Which operators carry a lower bound: 6 electrons in 5 orbitals of CoFH⁻

CoFH⁻, bent to 120°. It lies in the xy plane. Bond lengths in Å: Co–H 1.55. We keep 6 electrons in 5 localized RHF/def2-SVP orbitals, and freeze the other 32. Filled in the mean field: 1 = σ(Co–H), 2 = dxz(Co), 3 = sd(Co). Empty: 4 = σ*(Co–H), 5 = d(Co).

Let a_p and b_p remove an up and a down electron from orbital p, and E_pq = a_p†a_q + b_p†b_q. Then H = Σ h_pq E_pq + ½ Σ (pq|rs) (E_pq E_rs − δ_qr E_ps) is defined by these rounded integrals, with h_pq = h_qp and (pq|rs) = (qp|rs) = (rs|pq). Any others are set to zero. That can drop small repulsion integrals, apart from their mean field, which we add to h. With that and the rounding, this H is only a model of the active space. Energies are in millihartree.
h11 = −2079, h22 = −3242, h33 = −2684, h44 = −1873, h55 = −3070, h13 = 369, h14 = −147, h15 = −117, h34 = 674, h35 = −78, h45 = −126
(11|11) = 507, (11|22) = 372, (11|33) = 332, (11|44) = 359, (11|55) = 360, (22|22) = 928, (22|33) = 699, (22|44) = 481, (22|55) = 839, (33|33) = 593, (33|44) = 416, (33|55) = 670, (44|44) = 372, (44|55) = 469, (55|55) = 909
(12|12) = 6, (13|13) = 25, (14|14) = 83, (15|15) = 7, (23|23) = 17, (24|24) = 10, (25|25) = 40, (34|34) = 86, (35|35) = 29, (45|45) = 15
(11|13) = −37, (11|14) = −101, (11|15) = 3, (11|34) = −48, (11|45) = 12, (22|13) = −111, (22|14) = 83, (22|15) = 36, (22|34) = −216, (22|35) = 26, (22|45) = 32, (33|13) = −83, (33|14) = 65, (33|15) = 24, (33|34) = −162, (33|35) = 20, (33|45) = 21, (44|13) = −50, (44|14) = −10, (44|15) = 13, (44|34) = −87, (44|35) = 6, (44|45) = 16, (55|13) = −103, (55|14) = 82, (55|15) = 34, (55|34) = −203, (55|35) = 26, (55|45) = 33
(12|23) = −3, (12|24) = 5, (12|25) = 6, (13|14) = −10, (13|15) = −8, (13|34) = 43, (13|45) = −7, (14|15) = 7, (14|34) = −29, (14|35) = 3, (14|45) = 2, (15|34) = −12, (15|35) = −4, (15|45) = 8, (23|24) = −7, (23|25) = 2, (24|25) = 4, (34|35) = −7, (34|45) = −11, (35|45) = −12

E₀ is the lowest energy of this finite-basis H for 6 electrons with total spin 0. ⟨H⟩ is linear in the moments γ_pq = ⟨E_pq⟩ and Γ(pq|rs) = ⟨E_pq E_rs⟩ − δ_qr γ_ps, the spin-free one- and two-electron reduced density matrices (RDMs). As H is real, we can take the state to be real, with γ_pq = γ_qp and Γ(pq|rs) = Γ(rs|pq) = Γ(qp|sr). Minimizing ⟨H⟩ over all values of the moments that meet a chosen set of necessary conditions is a semidefinite program, and gives a lower bound (the variational 2-RDM method, or bootstrap).

Our operators are the excitations E_pq, the triplet excitations M_pq = √6 b_p†a_q, the singlet pairs S_pq = b_q a_p + b_p a_q, the triplet pairs T_pq = √6 a_q a_p, the hole pairs S† and T†, and c_p = √2 a_p and c†. The square roots only clear fractions. Averaging a state over all directions of its spin leaves γ and Γ unchanged, so we always do so, for trial states too. Then γ and Γ determine the averages of our operators' products. Normal ordering gives
⟨M_pq†M_rs⟩ = 3δ_pr γ_qs − Γ(qp|rs) − 2Γ(qs|rp)
⟨S_pq†S_rs⟩ = Γ(pr|qs) + Γ(ps|qr)
⟨T_pq†T_rs⟩ = Γ(pr|qs) − Γ(ps|qr)
For holes, add 2δ_pq w_rs + 2δ_rs w_pq − δ_ps w_rq − δ_rq w_ps to each Γ(pq|rs), where w = δ − γ.

The N-representability conditions that we impose are:
- Sum rules, two for the number of electrons and one for the total spin: R = Σ γ_pp − 6, R_pq = Σ_r Γ(pq|rr) − 5γ_pq and V_pq = Σ_r Γ(pr|rq) + γ_pq are zero.
- Box bounds: 0 ≤ γ_pp ≤ 2, 0 ≤ Γ(pp|qq) ≤ 4, and any other γ is within ±1 and Γ within ±2.
- ⟨A†A⟩ ≥ 0 for each single operator A above.
- The square O†O has ⟨O†O⟩ ≥ 0 for every real combination O of the operators in a chosen basis, so that their moment matrix ⟨A†B⟩ is positive semidefinite. It has a block for each type of operator, and the constant 1 counts as type E. Complete blocks give the P (S, T), Q (S†, T†) and G (E, M) conditions.

This H is small enough to diagonalize, so we do that first. To make a trial state, we take the main kets of the exact lowest state, and optimize and round their amplitudes. This trial state, which we don't normalize, gives an upper bound. In its kets, pq creates the singlet pair a_p†b_q† + a_q†b_p†, and pp creates a_p†b_p†.
ψ = 100|11 22 33⟩ − 26|11 33 55⟩ − 15|11 22 44⟩ − 10|11 22 55⟩ − 9|22 33 44⟩ + 5|11 22 34⟩ − 5|13 22 44⟩ − 4|11 33 45⟩ + 4|11 44 55⟩ + 3|15 22 34⟩ − 2|13 22 55⟩ + 2|15 22 33⟩ + 2|33 44 55⟩ − |22 33 45⟩
Its energy is U ≈ −8504.232, and its correlation energy, counted from its first ket, is 38. The orbitals hold 1.98, 1.87, 1.93, 0.08 and 0.15 electrons, each rounded separately. By the gap we mean U minus the lower bound, and by a gain or loss a rise or fall of the lower bound. We also use E₀ to judge our progress and decide when to stop.

We start with all 111 operators in the basis. The bound is then −8509.46, and the gap is 5.23. Adding the T1 and T2 conditions as well, ⟨O†O + OO†⟩ ≥ 0 for every cubic O, would leave 0.788. The question is which of our operators the bound needs, if we let the gap grow to a limit of about 29. Choices are made before rounding, and ties or very near ties are broken arbitrarily. Gains, losses and computed bounds follow from the rounded gaps, so a very small gain or loss shows as zero. Moments, matrix entries, weights and other diagnostics are each rounded from unrounded values, so they can disagree in the last digits, or show as zero when small. Numbers are computed in floating point unless they are called proved. Proved bounds are rounded outwards, and the windows between them come from the printed numbers, as do percentages. By the minimizer we mean the optimal moments, taken near their analytic centre if they aren't unique.

Leaving aside the smallest blocks:
block | operators | gap without it | gap with no other block
E | 26 | 127.3 | 93.1
M | 25 | 5.85 | 1091
S | 15 | 11.47 | 2284
S† | 15 | 17.08 | 1857
T | 10 | 5.23 | 5168
T† | 10 | 6.55 | 5004

The dual solution is a certificate: it writes ⟨H⟩ as the bound plus nonnegative terms, such as weighted squares. A term's slack is its value in ψ, so the slacks add up to the gap and show where the bound, or ψ, falls short. In a tight certificate, an operator's square can therefore have a large weight only if the operator nearly annihilates ψ. A certificate's split into squares isn't unique, so squares that we quote in different places can come from different splits.

These are some of the certificate's main squares:
weight | operator | slack
132 | S14† − 0.45 S11† + 0.22 S34† + 0.21 S13† + … | 0.2
113 | E34 − 0.92 E22 − 0.82 E55 + 2.86 + … | 2.3
88 | S11† + 0.39 S13† + 0.21 S33† + 0.13 S34† + … | 0.1
46 | S44 + 0.37 S34 − 0.33 S14 − 0.2 S45 + … | 0.5
31 | E13 − 0.51 E14 + 0.4 E33 − 1.36 + … | 0.4
18 | S55 − 0.31 S34 + 0.26 S22 + 0.15 S33 + … | 0.5
16 | S22† + 0.31 S55† + 0.22 S15† − 0.17 S34† + … | 0.2
15 | S13† − 0.49 S33† + 0.21 S34† − 0.17 S15† + … | 0.1
14 | E14 + 0.48 E55 + 0.32 E35 − 1.2 + … | 0.3
Since S14† puts an electron into the nearly full σ(Co–H), it nearly annihilates ψ, and its square averages to only 0.0032 there.
The sum E22 + E55 counts the electrons in dxz(Co) and d(Co) together, and that number fluctuates much less than its parts: its variance is 0.045 in ψ, against 0.24 for E22 alone.
Since S11† puts an electron into the nearly full σ(Co–H), it nearly annihilates ψ, and its square averages to only 0.031 there.

Losses from leaving out sum rules instead: the R_pp → 0.00; the other R_pq → 0.00; the spin rules → 43.7; all but R → 46.6.

We first remove the whole of blocks T, c and c†, which leaves a gap of 5.23. We then try removing each operator in turn, and drop E11, E12, E21, E25, E42, M12, M21, M22, M23, M24, M25, M32, M42, M51, M52, M54, S12, S23, S24, S25, S35, S23†, T12† and T23†, which add little. That leaves a gap of 5.36. From here we remove one operator at a time. Removing an operator is like adding an infinite ε to its diagonal entry in the moment matrix. As ε grows, the bound falls at the rate Z, the operator's diagonal entry in the certificate's Gram matrix. But Z shrinks as other operators take over, at first over the range r = −Z/(dZ/dε). So Zr is a rough guide to the loss. It is usually too low, and far too low if the others can't take over fully. One extra solve gives Z and r for every operator, from the interior-point solver's Hessian on the central path at a barrier weight of gap/200. The first time, we try every removal by solving again. After that we try the four with the least Zr, five at random, and those that lost least when last tried. We take the one that loses least, and the tables show it with a random sample of the others that we tried.

Next we remove these, with the gap after each: S24† → 5.38; E32 → 5.39; E23 → 5.39; E24 → 5.39; E52 → 5.39; S12† → 5.41; S25† → 5.41; T34† → 5.43; M31 → 5.47; T13† → 5.52.

With 57 operators left, the gap is 5.52. We try 16 removals, and show 7.
operator | Z | r | Zr | loss
M13 | 2.6 | 0.048 | 0.12 | 0.21
M35 | 2.9 | 0.049 | 0.14 | 0.19
M43 | 0.091 | 1.1 | 0.10 | 0.09
M53 | 0.11 | 1.4 | 0.15 | 0.21
M55 | 7.2 | 0.043 | 0.31 | 0.76
S45 | 1.7 | 0.067 | 0.11 | 0.54
S14† | 123 | 0.066 | 8.1 | 5.64
We remove M43, which moves an electron from sd(Co) to σ*(Co–H) and flips its spin. That makes S44 matter more: its loss rises from 6.24 to 8.60.

Next we remove M45, which leaves a gap of 5.79.

With 55 operators left, the gap is 5.79. We try 10 removals, and show 8.
operator | Z | r | Zr | loss
E53 | 0.77 | 0.94 | 0.72 | 1.34
M13 | 1.6 | 0.051 | 0.082 | 0.13
M14 | 2.5 | 0.039 | 0.10 | 0.12
M53 | 0.10 | 1.3 | 0.13 | 0.18
S15 | 0.29 | 0.23 | 0.067 | 0.13
S45 | 1.7 | 0.037 | 0.063 | 0.82
S13† | 27 | 0.049 | 1.3 | 3.10
T15† | 6.2 | 0.055 | 0.34 | 0.20
We remove M14, which moves an electron from σ*(Co–H) to σ(Co–H) and flips its spin.
The new minimizer has Γ(35|35) = −0.27 (−0.18 in ψ; coefficient 29 in ⟨H⟩, counting every term with this moment) and Γ(33|55) = 0.287 (0.253 in ψ). For A = M35, B = M14, C = M53 and D = M41,
⟨A†A⟩ = 3γ55 − 2Γ(33|55) − Γ(35|53) = 0.147
⟨A†B⟩ = −2Γ(13|54) − Γ(14|53) = −0.029, ⟨B†B⟩ = 3γ44 − 2Γ(11|44) − Γ(14|41) = 0.111
⟨A†C⟩ = −3Γ(35|35) = 0.803, ⟨B†C⟩ = −Γ(14|35) − 2Γ(15|34) = −0.276, ⟨C†C⟩ = 3γ33 − 2Γ(33|55) − Γ(35|53) = 5.21
⟨A†D⟩ = −Γ(14|35) − 2Γ(15|34) = −0.276, ⟨B†D⟩ = −3Γ(14|14) = 0.56, ⟨C†D⟩ = −2Γ(13|54) − Γ(14|53) = −0.03, ⟨D†D⟩ = 3γ11 − 2Γ(11|44) − Γ(14|41) = 5.68
So O = A − 0.7B − 0.2C + 0.1D has ⟨O†O⟩ = −0.024, against 0.059 in ψ.

Next we remove these, with the gap after each: M41 → 5.99; M53 → 6.04; S15 → 6.12.

With 51 operators left, the gap is 6.12. We try 13 removals, and show 6.
operator | Z | r | Zr | loss
M15 | 1.9 | 0.048 | 0.091 | 0.60
M35 | 0.49 | 0.14 | 0.069 | 0.10
S15† | 2.7 | 0.071 | 0.19 | 24.8
S35† | 0.85 | 0.16 | 0.14 | 8.52
S45† | 0.32 | 3.2 | 1.0 | 1.07
T35† | 2.8 | 0.14 | 0.39 | 0.24
We remove M35, which moves an electron from d(Co) to sd(Co) and flips its spin.
The new minimizer has Γ(33|35) = 0.08 (0.00 in ψ; coefficient 40 in ⟨H⟩) and γ33 = 1.88 (1.93 in ψ). For A = M44, B = M33, C = M35 and D = M34,
⟨A†A⟩ = 3γ44 − 3Γ(44|44) = 0.066
⟨A†B⟩ = −Γ(33|44) − 2Γ(34|43) = −0.067, ⟨B†B⟩ = 3γ33 − 3Γ(33|33) = 0.096
⟨A†C⟩ = −2Γ(34|45) − Γ(35|44) = −0.047, ⟨B†C⟩ = 3γ35 − 3Γ(33|35) = −0.037, ⟨C†C⟩ = 3γ55 − 2Γ(33|55) − Γ(35|53) = 0.15
⟨A†D⟩ = −3Γ(34|44) = 0.075, ⟨B†D⟩ = 3γ34 − 3Γ(33|34) = −0.039, ⟨C†D⟩ = 3γ45 − 2Γ(33|45) − Γ(34|53) = 0.033, ⟨D†D⟩ = 3γ44 − 2Γ(33|44) − Γ(34|43) = 0.17
So O = A + 0.6B + 0.5C − 0.3D has ⟨O†O⟩ = −0.037, against 0.036 in ψ.

Next we remove T35†, which leaves a gap of 6.49.

With 49 operators left, the gap is 6.49. We try 10 removals, and show 6.
operator | Z | r | Zr | loss
E41 | 1.6 | 1.2 | 1.9 | 3.58
M13 | 1.1 | 0.057 | 0.063 | 0.35
M34 | 1.0 | 0.18 | 0.18 | 0.39
S45 | 2.4 | 0.028 | 0.067 | 1.04
T15† | 3.6 | 0.10 | 0.36 | 0.52
T45† | 0.035 | 4.1 | 0.14 | 0.24
We remove T45†, which puts a triplet pair into σ*(Co–H) and d(Co).
The new minimizer has γ44 = 0.111 (0.077 in ψ). For A = T14† and B = T45†,
⟨A†A⟩ = 6 − 3γ11 − 3γ44 + Γ(11|44) − Γ(14|41) = 0.0075
⟨A†B⟩ = 3γ15 + Γ(14|45) − Γ(15|44) = 0.261, ⟨B†B⟩ = 6 − 3γ44 − 3γ55 + Γ(44|55) − Γ(45|54) = 5.14
So O = A − 0.05B has ⟨O†O⟩ = −0.0058, against 0.011 in ψ.

With 48 operators left, the gap is 6.73. We try 16 removals, and show 7.
operator | Z | r | Zr | loss
E13 | 48 | 0.093 | 4.5 | 2.81
E22 | 137 | 0.11 | 15 | 538
M13 | 1.3 | 0.055 | 0.072 | 0.46
M15 | 2.5 | 0.070 | 0.18 | 1.50
M34 | 0.87 | 0.19 | 0.17 | 0.33
T15† | 4.9 | 0.11 | 0.54 | 0.72
T24† | 1.1 | 2.0 | 2.2 | 2.57
We remove M34, which moves an electron from σ*(Co–H) to sd(Co) and flips its spin. That makes E33 matter more: its loss rises from 30.2 to 65.6.
The new minimizer has Γ(35|54) = 0.08 (0.00 in ψ; coefficient −24 in ⟨H⟩) and Γ(55|55) = 0.171 (0.142 in ψ). For A = M55, B = M34 and C = M33,
⟨A†A⟩ = 3γ55 − 3Γ(55|55) = 0.12
⟨A†B⟩ = −Γ(34|55) − 2Γ(35|54) = −0.18, ⟨B†B⟩ = 3γ44 − 2Γ(33|44) − Γ(34|43) = 0.19
⟨A†C⟩ = −Γ(33|55) − 2Γ(35|53) = −0.08, ⟨B†C⟩ = 3γ34 − 3Γ(33|34) = −0.05, ⟨C†C⟩ = 3γ33 − 3Γ(33|33) = 0.14
So O = A + 0.8B + 0.5C has ⟨O†O⟩ = −0.13, against 0.089 in ψ.

Next we remove M13, which leaves a gap of 7.43.

With 46 operators left, the gap is 7.43. We try 11 removals, and show 8.
operator | Z | r | Zr | loss
E13 | 48 | 0.090 | 4.3 | 4.52
E41 | 1.7 | 1.3 | 2.2 | 4.18
E45 | 3.1 | 0.43 | 1.3 | 4.98
M11 | 8.9 | 0.033 | 0.29 | 0.40
M15 | 2.4 | 0.11 | 0.26 | 1.54
M33 | 7.9 | 0.049 | 0.39 | 0.70
S15† | 4.7 | 0.044 | 0.21 | 25.1
S35† | 1.1 | 0.22 | 0.24 | 8.52
We remove M11, which flips the spin in σ(Co–H).
The new minimizer has Γ(11|15) = 0.10 (0.04 in ψ; coefficient 6 in ⟨H⟩) and Γ(11|55) = 0.36 (0.29 in ψ). For A = M55, B = M11, C = M15 and D = M33,
⟨A†A⟩ = 3γ55 − 3Γ(55|55) = 0.083
⟨A†B⟩ = −Γ(11|55) − 2Γ(15|51) = −0.0337, ⟨B†B⟩ = 3γ11 − 3Γ(11|11) = 0.054
⟨A†C⟩ = −3Γ(15|55) = −0.0388, ⟨B†C⟩ = 3γ15 − 3Γ(11|15) = −0.0100, ⟨C†C⟩ = 3γ55 − 2Γ(11|55) − Γ(15|51) = 0.059
⟨A†D⟩ = −Γ(33|55) − 2Γ(35|53) = −0.049, ⟨B†D⟩ = −Γ(11|33) − 2Γ(13|31) = −0.023, ⟨C†D⟩ = −2Γ(13|35) − Γ(15|33) = −0.010, ⟨D†D⟩ = 3γ33 − 3Γ(33|33) = 0.128
So O = A + 0.9B + 0.8C + 0.6D has ⟨O†O⟩ = −0.020, against 0.022 in ψ.

With 45 operators left, the gap is 7.83. We try 10 removals, and show 6.
operator | Z | r | Zr | loss
E31 | 5.1 | 0.21 | 1.1 | 3.14
M33 | 2.8 | 0.10 | 0.28 | 0.40
S13 | 0.42 | 1.4 | 0.59 | 1.06
S45 | 2.6 | 0.031 | 0.081 | 0.95
T15† | 4.8 | 0.10 | 0.48 | 0.78
T24† | 1.1 | 1.7 | 1.9 | 2.53
We remove M33, which flips the spin in sd(Co).
The new minimizer has Γ(11|55) = 0.39 (0.29 in ψ) and Γ(15|33) = 0.19 (0.08 in ψ; coefficient 48 in ⟨H⟩). For A = M15, B = M55 and C = M33,
⟨A†A⟩ = 3γ55 − 2Γ(11|55) − Γ(15|51) = 0.065
⟨A†B⟩ = −3Γ(15|55) = −0.088, ⟨B†B⟩ = 3γ55 − 3Γ(55|55) = 0.15
⟨A†C⟩ = −2Γ(13|35) − Γ(15|33) = −0.055, ⟨B†C⟩ = −Γ(33|55) − 2Γ(35|53) = −0.085, ⟨C†C⟩ = 3γ33 − 3Γ(33|33) = 0.17
So O = A + 0.7B + 0.6C has ⟨O†O⟩ = −0.061, against 0.029 in ψ.

Next we remove these, with the gap after each: M44 → 8.37; T14† → 9.12; T15† → 9.12; M15 → 9.46; M55 → 9.46; S13 → 10.51; S14 → 11.49.

With 37 operators left, the gap is 11.49. We try 13 removals, and show 7.
operator | Z | r | Zr | loss
E34 | 100 | 0.65 | 65 | 102.1
E44 | 17 | 0.074 | 1.3 | 2.14
E54 | 6.8 | 0.19 | 1.3 | 3.43
S11 | 0.21 | 2.2 | 0.46 | 0.84
S15† | 6.2 | 0.073 | 0.45 | 24.9
S34† | 12 | 0.22 | 2.6 | 3.28
T24† | 0.94 | 1.5 | 1.4 | 2.48
We remove S11, which takes a singlet pair from σ(Co–H). That makes S44† matter more: its loss rises from 9.65 to 13.57.
The new minimizer has Γ(34|34) = −0.321 (−0.28 in ψ; coefficient 86 in ⟨H⟩), Γ(14|14) = −0.212 (−0.17 in ψ; coefficient 83 in ⟨H⟩), Γ(33|33) = 1.76 (1.91 in ψ), Γ(11|11) = 1.94, Γ(13|13) = 0.03 and Γ(44|44) = 0.066. For O = S44 + 0.2 S33 + 0.1 S11,
⟨O†O⟩ = 2Γ(44|44) + 0.08Γ(33|33) + 0.02Γ(11|11) + 0.8Γ(34|34) + 0.4Γ(14|14) + 0.08Γ(13|13) = 0.132 + 0.141 + 0.039 − 0.257 − 0.085 + 0.002 = −0.028, against 0.033 in ψ.

Next we remove these, with the gap after each: E51 → 13.21; S34 → 14.03.

With 34 operators left, the gap is 14.03. We try 12 removals, and show 5.
operator | Z | r | Zr | loss
S45 | 1.6 | 0.31 | 0.50 | 1.31
S35† | 1.6 | 0.35 | 0.56 | 9.18
S45† | 0.74 | 3.0 | 2.2 | 4.20
S55† | 2.9 | 2.5 | 7.3 | 23.2
T24† | 1.2 | 1.5 | 1.8 | 2.84
We remove S45, which takes a singlet pair from σ*(Co–H) and d(Co).
The new minimizer has Γ(44|45) = 0.090 (0.00 in ψ; coefficient 32 in ⟨H⟩), Γ(33|33) = 1.70, Γ(34|34) = −0.35, Γ(34|35) = 0.04, Γ(44|44) = 0.08, Γ(44|55) = 0.11 and Γ(45|54) = −0.01. For O = S44 − 0.8 S45 + 0.2 S33,
⟨O†O⟩ = 2Γ(44|44) + 0.64[Γ(44|55) + Γ(45|54)] + 0.08Γ(33|33) − 3.2Γ(44|45) + 0.8Γ(34|34) − 0.64Γ(34|35) = 0.16 + 0.06 + 0.14 − 0.29 − 0.28 − 0.03 = −0.24, against 0.051 in ψ.

With 33 operators left, the gap is 15.34. We try 10 removals, and show 6.
operator | Z | r | Zr | loss
E55 | 160 | 0.15 | 24 | 469
S14† | 77 | 0.087 | 6.7 | 24.6
S15† | 15 | 0.072 | 1.1 | 25.9
S35† | 1.6 | 0.37 | 0.59 | 9.24
T24† | 0.92 | 1.2 | 1.1 | 1.80
T25† | 14 | 0.14 | 2.0 | 1.80
We remove T24†, which puts a triplet pair into dxz(Co) and σ*(Co–H).
The new minimizer has γ55 = 0.32 (0.15 in ψ) and γ45 = 0.14 (0.02 in ψ; coefficient −252 in ⟨H⟩). For A = T25† and B = T24†,
⟨A†A⟩ = 6 − 3γ22 − 3γ55 + Γ(22|55) − Γ(25|52) = 0
⟨A†B⟩ = −3γ45 + Γ(22|45) − Γ(24|52) = −0.40, ⟨B†B⟩ = 6 − 3γ22 − 3γ44 + Γ(22|44) − Γ(24|42) = 0.40
So O = A + 0.6B has ⟨O†O⟩ = −0.34, against 0.075 in ψ.

Next we remove T25†, which leaves a gap of 17.14.

With 31 operators left, the gap is 17.14. We try 13 removals, and show 6.
operator | Z | r | Zr | loss
E13 | 30 | 0.076 | 2.3 | 4.18
E31 | 7.9 | 0.41 | 3.2 | 4.33
E33 | 95 | 0.14 | 13 | 122.0
S22 | 0.79 | 1.4 | 1.1 | 1.57
S15† | 17 | 0.060 | 1.0 | 25.9
S35† | 1.5 | 0.42 | 0.63 | 9.33
We remove S22, which takes a singlet pair from dxz(Co). That makes S55† matter more: its loss rises from 24.3 to 85.4.
The new minimizer has Γ(55|55) = 0.06 (0.14 in ψ), Γ(35|35) = −0.31 (−0.18 in ψ; coefficient 29 in ⟨H⟩), Γ(22|22) = 1.84, Γ(23|23) = 0.12, Γ(25|25) = −0.47 and Γ(33|33) = 1.63. For O = S55 + 0.2 S22 + 0.2 S33,
⟨O†O⟩ = 2Γ(55|55) + 0.08Γ(22|22) + 0.08Γ(33|33) + 0.8Γ(25|25) + 0.8Γ(35|35) + 0.16Γ(23|23) = 0.12 + 0.15 + 0.13 − 0.38 − 0.25 + 0.02 = −0.21, against 0.074 in ψ.

Next we remove S55, which leaves a gap of 19.26.

With 29 operators left, the gap is 19.26. We try 11 removals, and show 8.
operator | Z | r | Zr | loss
E13 | 34 | 0.088 | 3.0 | 5.15
E31 | 7.0 | 0.38 | 2.7 | 3.24
E33 | 93 | 0.15 | 14 | 121.6
E41 | 2.5 | 1.5 | 3.8 | 6.61
E44 | 16 | 0.074 | 1.2 | 1.82
S33 | 0.55 | 1.6 | 0.88 | 1.13
S44† | 3.2 | 3.7 | 12 | 35.1
S45† | 0.58 | 3.1 | 1.8 | 17.7
We remove S33, which takes a singlet pair from sd(Co).
The new minimizer has Γ(44|44) = 0.01 (0.07 in ψ), Γ(34|34) = −0.42 (−0.28 in ψ; coefficient 86 in ⟨H⟩) and Γ(33|33) = 1.60. For O = S44 + 0.2 S33,
⟨O†O⟩ = 2Γ(44|44) + 0.08Γ(33|33) + 0.8Γ(34|34) = 0.020 + 0.128 − 0.336 = −0.188, against 0.059 in ψ.

Next we remove these, with the gap after each: S44 → 20.39; E44 → 21.97.

With 26 operators left, the gap is 21.97. We try 10 removals, and show 7.
operator | Z | r | Zr | loss
E13 | 53 | 0.21 | 11 | 57.9
E22 | 146 | 1.4 | 204 | 697
E31 | 3.7 | 0.34 | 1.3 | 2.62
E33 | 67 | 1.2 | 80 | 151.4
E41 | 2.6 | 1.7 | 4.4 | 7.73
S34† | 14 | 0.53 | 7.4 | 35.1
S35† | 1.5 | 0.38 | 0.57 | 9.7
We remove E31, which moves an electron from σ(Co–H) to sd(Co).

Every removal that we try now would take the gap past our limit, so we stop. A check of all the removals shows that the cheapest, of E53, would raise it to 29.22. We end with these 25 operators, for which the bound is −8528.82 and the gap is 24.59:
Block E: all but E11, E12, E21, E23, E24, E25, E31, E32, E42, E44, E51 and E52
Block S†: all but S12†, S23†, S24† and S25†

Losses don't add. Two operators that can stand in for each other lose more together than the sum, and two that need each other lose less. We try a random 40 of the 225 pairs that share an orbital or a block. These are the three that lose most relative to the sum, the two that lose least, and two more at random:
A | B | without A | without B | without both
1 | E55 | 492 | 565 | 598
E13 | S33† | 108.4 | 108.8 | 494
E14 | E15 | 127.6 | 70.8 | 227.3
E14 | S13† | 127.6 | 104.9 | 161.7
E15 | S15† | 70.8 | 49.2 | 277
E34 | E43 | 154.5 | 74.2 | 741
E34 | E45 | 154.5 | 25.0 | 195.3

For comparison, a greedy search upwards from an empty basis picks these, with the gap after each: S11† and S14† → 4713; S44† → 4249; S13† → 3871; S33† → 3502; S34† → 3044; T13, T14 and T34 → 2302; S45† → 2085; S35† → 1856; S15† → 1618; S55† → 1435; S22† → 1192; T15 and T45 → 878; T35 → 756; T13† and T14† → 498; S34 and S44 → 405; T34† → 365; S14 → 266.5; S45 → 246.4; T15† → 219.2.

The sum-of-squares certificate for the conditions that we chose, rounded to rational numbers and verified in exact arithmetic, proves E₀ ≥ −8528.83. These are some of its main squares:
weight | operator | slack
147 | E22 + 0.97 E55 − 0.68 E34 − 3.22 + … | 11.1
131 | S11† − 0.38 S14† + 0.19 S13† + 0.12 S44† + … | 0.7
57 | E13 + 0.52 E34 − 0.37 E14 − 0.78 + … | 1.6
32 | S13† − 0.24 S35† + 0.17 S34† − 0.13 S15† + … | 0.3
28 | S22† + 0.35 S55† + 0.15 S33† − 0.15 S34† + … | 1.1
18 | S33† + 0.26 S44† + 0.21 S55† − 0.08 S15† + … | 1.9
The sum E22 + E55 counts the electrons in dxz(Co) and d(Co) together, and that number fluctuates much less than its parts: its variance is 0.045 in ψ, against 0.27 for E55 alone.

With the trial state, we have proved −8528.83 ≤ E₀ ≤ −8504.23, a window of 24.60, or 65% of ψ's correlation energy. Our earlier diagonalization gave E₀ ≈ −8504.95, so the lower bound is off by 23.88 and the upper by 0.72.